The saturation field of a Heisenberg magnet on an infinite decorated chain of four sites per cell

Site i has spin sᵢ and spin vector Sᵢ (ħ = 1). H is the sum of h over all shifts of the site numbers by multiples of 4. When −BΣᵢ Sᵢᶻ is added, the fully polarized state is a ground state exactly when B ≥ B*. Enclose B* for
  (a) h = 2S₁·S₂ + S₁·S₄ + 2S₁·S₆ + 2S₂·S₆ + S₃·S₄ + 2S₃·S₆ + 2S₄·S₅, with all spins 1/2
  (b) h = S₁·S₂ + S₁·S₄ + S₁·S₆ + S₂·S₆ + S₃·S₄ + S₃·S₆ + S₄·S₅, with spin 5/2 on sites 1, 2 and 3; 1/2 on site 4
  (c) h = S₁·S₂ + S₁·S₄ + S₁·S₆ + S₂·S₆ + S₃·S₄ + S₃·S₆ + S₄·S₅, with spin 1/2 on sites 1 and 4; 3/2 on sites 2 and 3
  (d) h = 4S₁·S₂ + 4S₁·S₄ + 4S₁·S₆ + 4S₂·S₆ + S₃·S₄ + S₃·S₆ + S₄·S₅, with all spins 1/2

Bounds are rounded outwards (lower ones down, upper ones up). Percentages come from the rounded numbers as printed.

(a) Put nᵢ = sᵢ − Sᵢᶻ ≥ 0 and let J be the couplings. Counted from the polarized state, the energy is Σ Jnᵢnⱼ + Σ (B − Σⱼ Jsⱼ)nᵢ plus the transverse exchange. With |A|² = A†A, that exchange is the cross part of W/2, where
  W = |S₁⁺ + S₄⁺|² + |S₃⁺ + S₄⁺|² + (1/2)|4S₃⁺ + S₆⁺|² + 2|S₄⁺ + S₅⁺|² + 2|S₁⁺ + S₂⁺ + S₆⁺|² + translates.
The rest of W is Σ κᵢSᵢ⁻Sᵢ⁺, and Sᵢ⁻Sᵢ⁺ = nᵢ(2sᵢ + 1 − nᵢ) ≤ 2sᵢnᵢ. Both W and Σ Jnᵢnⱼ are nonnegative and can be dropped. So no number of flips lowers the energy once B ≥ Σⱼ Jsⱼ + κᵢsᵢ at every site:
site | Σⱼ Jsⱼ | κᵢ | field
1 | 7/2 | 1 + 2 + 2 = 5 | 6
2 | 5 | 1/2 + 2 + 2 = 9/2 | 29/4
3 | 3/2 | 1 + 8 = 9 | 6
4 | 2 | 1 + 1 + 2 = 4 | 4
So B* ≤ 29/4.

One magnon, made by Σ uᵢSᵢ⁻, lowers the energy if B < Σ Jsᵢsⱼ(uᵢ − uⱼ)²/Σ sᵢuᵢ². With u = (0, 5, 1, 0), changing sign from cell to cell,
  B* ≥ [5² + (1/2)·10² + (1/4)·1² + (1/2)·6²]/[(1/2)·5² + (1/2)·1²] = 373/52 ≥ 7.1730.

Hence 7.1730 ≤ B* ≤ 7.25, a gap of 1.1% of the lower bound.

(b) Now
  W = |S₁⁺ + S₄⁺|² + |S₃⁺ + S₄⁺|² + (1/4)|4S₃⁺ + S₆⁺|² + |S₄⁺ + S₅⁺|² + |S₁⁺ + S₂⁺ + S₆⁺|² + translates.
It is enough that B reach these fields:
site | Σⱼ Jsⱼ | κᵢ | field
1 | 6 | 1 + 1 + 1 = 3 | 27/2
2 | 25/2 | 1/4 + 1 + 1 = 9/4 | 145/8
3 | 3 | 1 + 4 = 5 | 31/2
4 | 15/2 | 1 + 1 + 1 = 3 | 9
So B* ≤ 145/8.

With u = (0, 6, 1, 0), changing sign from cell to cell,
  B* ≥ [(25/2)·6² + (25/4)·12² + (5/4)·1² + (25/4)·7²]/[(5/2)·6² + (5/2)·1²] = 663/37 ≥ 17.9189.

Hence 17.9189 ≤ B* ≤ 18.125, a gap of 1.2% of the lower bound.

(c) Now
  W = |S₁⁺ + S₄⁺|² + (1/6)|S₃⁺ + S₄⁺|² + (5/12)|S₃⁺ + 2S₄⁺|² + (1/4)|4S₃⁺ + S₆⁺|² + |S₄⁺ + S₅⁺|² + |S₁⁺ + S₂⁺ + S₆⁺|² + translates.
It is enough that B reach these fields:
site | Σⱼ Jsⱼ | κᵢ | field
1 | 4 | 1 + 1 + 1 = 3 | 11/2
2 | 11/2 | 1/4 + 1 + 1 = 9/4 | 71/8
3 | 2 | 1/6 + 5/12 + 4 = 55/12 | 71/8
4 | 5/2 | 1 + 1/6 + 5/3 + 1 = 23/6 | 53/12
So B* ≤ 71/8.

With u = (0, 4, 1, 0), changing sign from cell to cell,
  B* ≥ [(3/2)·4² + (9/4)·8² + (3/4)·1² + (9/4)·5²]/[(3/2)·4² + (3/2)·1²] = 150/17 ≥ 8.8235.

Hence 8.8235 ≤ B* ≤ 8.875, a gap of 0.58% of the lower bound.

(d) Now
  W = 4|S₁⁺ + S₄⁺|² + |S₃⁺ + S₄⁺|² + (1/4)|4S₃⁺ + S₆⁺|² + |S₄⁺ + S₅⁺|² + 4|S₁⁺ + S₂⁺ + S₆⁺|² + translates.
It is enough that B reach these fields:
site | Σⱼ Jsⱼ | κᵢ | field
1 | 13/2 | 4 + 1 + 4 = 9 | 11
2 | 17/2 | 1/4 + 4 + 4 = 33/4 | 101/8
3 | 1 | 1 + 4 = 5 | 7/2
4 | 3 | 4 + 1 + 1 = 6 | 6
So B* ≤ 101/8.

With u = (0, 1, 0, 0), changing sign from cell to cell,
  B* ≥ [(9/4)·1² + 2²]/[(1/2)·1²] = 25/2 = 12.5.

Hence 12.5 ≤ B* ≤ 12.625, a gap of 1.0% of the lower bound.